Relaxation of a shock in a biased exclusion process with up to 2 particles a site

A particle hops from a site with a to a neighbour with b at rate u(a)v(b) times 2/3 to the right and 1/3 to the left, where u(1…2) = 3, 2 and v(0…1) = 3, 4. Detailed balance makes minus the generator similar to a symmetric H = Σhᵢ on the infinite chain. Bound Δ, the infimum of its positive spectrum over finite changes to the empty chain, the full chain and the kink that is empty on the left and full on the right.

All bounds are rounded outwards (lower ones down, upper ones up). The percentage width comes from the printed bounds, as does the percentage after “more than”, which is rounded up.

By occupations, minus the generator has these nonzero blocks on one bond:
01 10: [[3,−3], [−6,6]], eigenvalues 0, 9
02 11 20: [[2,−2,0], [−8,12,−4], [0,−4,4]], characteristic polynomial x(x² − 18x + 48), eigenvalues 0, 9 − √33, 9 + √33
12 21: [[8,−8], [−16,16]]/3, eigenvalues 0, 8
The largest eigenvalue of any block is at most 74/5. The slowest blocks on two bonds are
002 011 020 101 110 200: [[2,−2,0,0,0,0], [−8,15,−4,−3,0,0], [0,−4,6,0,−2,0], [0,−6,0,9,−3,0], [0,0,−8,−6,18,−4], [0,0,0,0,−4,4]], characteristic polynomial x(x⁵ − 54x⁴ + 1015x³ − 7992x² + 26132x − 28224), eigenvalues 0, 2.15, 4.35, 7.79, 17.3, …
012 021 102 111 120 201 210: [[17,−8,−9,0,0,0,0], [−16,22,0,−6,0,0,0], [−18,0,24,−6,0,0,0], [0,−24,−24,72,−12,−12,0], [0,0,0,−12,20,0,−8], [0,0,0,−12,0,21,−9], [0,0,0,0,−16,−18,34]]/3, eigenvalues 0, 2.23, 6.82, 7.61, 11.2, …
022 112 121 202 211 220: [[6,−6,0,0,0,0], [−24,44,−8,−12,0,0], [0,−16,24,0,−8,0], [0,−12,0,18,−6,0], [0,0,−16,−24,52,−12], [0,0,0,0,−12,12]]/3, eigenvalues 0, 2.10, 4.33, 7.25, 16.9, …
122 212 221: [[8,−8,0], [−16,24,−8], [0,−16,16]]/3, characteristic polynomial x(9x² − 144x + 448), eigenvalues 0, (24 − 8√2)/3, (24 + 8√2)/3

Upper bounds. A lone particle or hole has the band w(1 − (2√2/3)cos k), with w = 9 or 8, so Δ ≤ 0.457528. A kink's sector has exactly one zero mode, so by min–max the second level of any truncation is at least Δ. The configurations …0022…, …001122…, …0010122…, …002022…, …0012122… give [[6,−6,0,0,0], [−24,53,−9,−12,−8], [0,−18,44,0,0], [0,−12,0,24,0], [0,−16,0,0,41]]/3, whose lowest level is about 0.707 and whose second is at most 6.49. A droplet, a few particles in the empty chain or holes in the full one, has no zero mode, so its first level counts. It is taken up to translation, at k = 0. Keeping more and more configurations:
sector of | configurations kept | Δ ≤ | seconds, including any abandoned larger truncations
…0022… | 5, 19, 147 | 6.49, 3.02, 1.37 | 0.9
…00122… | 6, 22, 164 | 6.45, 3.33, 1.63 | 0.8
…00200… | 3, 5, 9, 15, 31 | 1.70, 1.19, 0.972, 0.919, 0.908 | 0.05
…002100… | 8, 19, 53, 134, 526 | 2.77, 1.73, 1.36, 1.28, 1.26 | 1
…22022… | 3, 5, 9, 15, 31 | 1.58, 1.11, 0.898, 0.845, 0.832 | 0.05
…220122… | 8, 19, 53, 134, 526 | 2.49, 1.60, 1.26, 1.18, 1.17 | 1

Lower bounds. Let εₘ be the least nonzero level of m consecutive terms with open ends. Terms more than 1 apart commute, so their products are ≥ 0, and ‖h‖ ≤ 74/5. Squaring the block and adding its translates, as Knabe did, then gives Δ ≥ (mεₘ − 74/5)/(m − 1), which no length below makes positive. More flexibly, a semidefinite program makes Σᵢⱼhᵢhⱼ/(m − |i − j|) − γΣhᵢ/m + Y⊗1 − 1⊗Y ≥ 0 on the block, where Y acts on the excited states of m − 1 terms, within each class of strings that they connect. Over all translates Y cancels and only distant products are missing, so H² ≥ γH and Δ ≥ γ.
m | largest matrix | εₘ ≥ | particles in it | unknowns in Y | γ | seconds
2 | 7 | 2.104 | 4 | 5 | fails (≈ −0.20) | 0.01
3 | 19 | 1.487 | 4 | 57 | 0.386 | 0.04
4 | 51 | 1.179 | 6 | 513 | 0.4559 | 0.2
5 | 141 | 0.9963 | 6 | 4355 | 0.457527 | 18
6 | 393 | 0.8793 | 8 | – | not run | 0.3

What mattered at m = 4. Each version of that inequality is limited by a worst block state (uncertified), whose products at distance 0, 1, … add up to about the best γ, in units of its energy. With Y = 0 it has 11, 32, 38, 19% of its energy on successive terms, whereas Y forces equal shares.
version | % of its energy in the leading parts of h, by particles n on the bond | products by distance | γ
Y = 0 | n = 1: 53, n = 2: 47 | 6.708, −7.069, 0.001, ≈0 | none
no products beyond distance 1 | n = 2: 81, n = 1: 10, n = 3: 9 | 4.555, −4.269 | 0.285
full | n = 3: 75, n = 2: 14, n = 1: 11 | 7.509, −7.073, 0.019, 0.002 | 0.4559

So 0.457527 ≤ Δ ≤ 0.457528, a width of under 0.001% of the upper bound. No kink or droplet has a positive level more than 0.00022% below the lower of the lone particle's and hole's bands.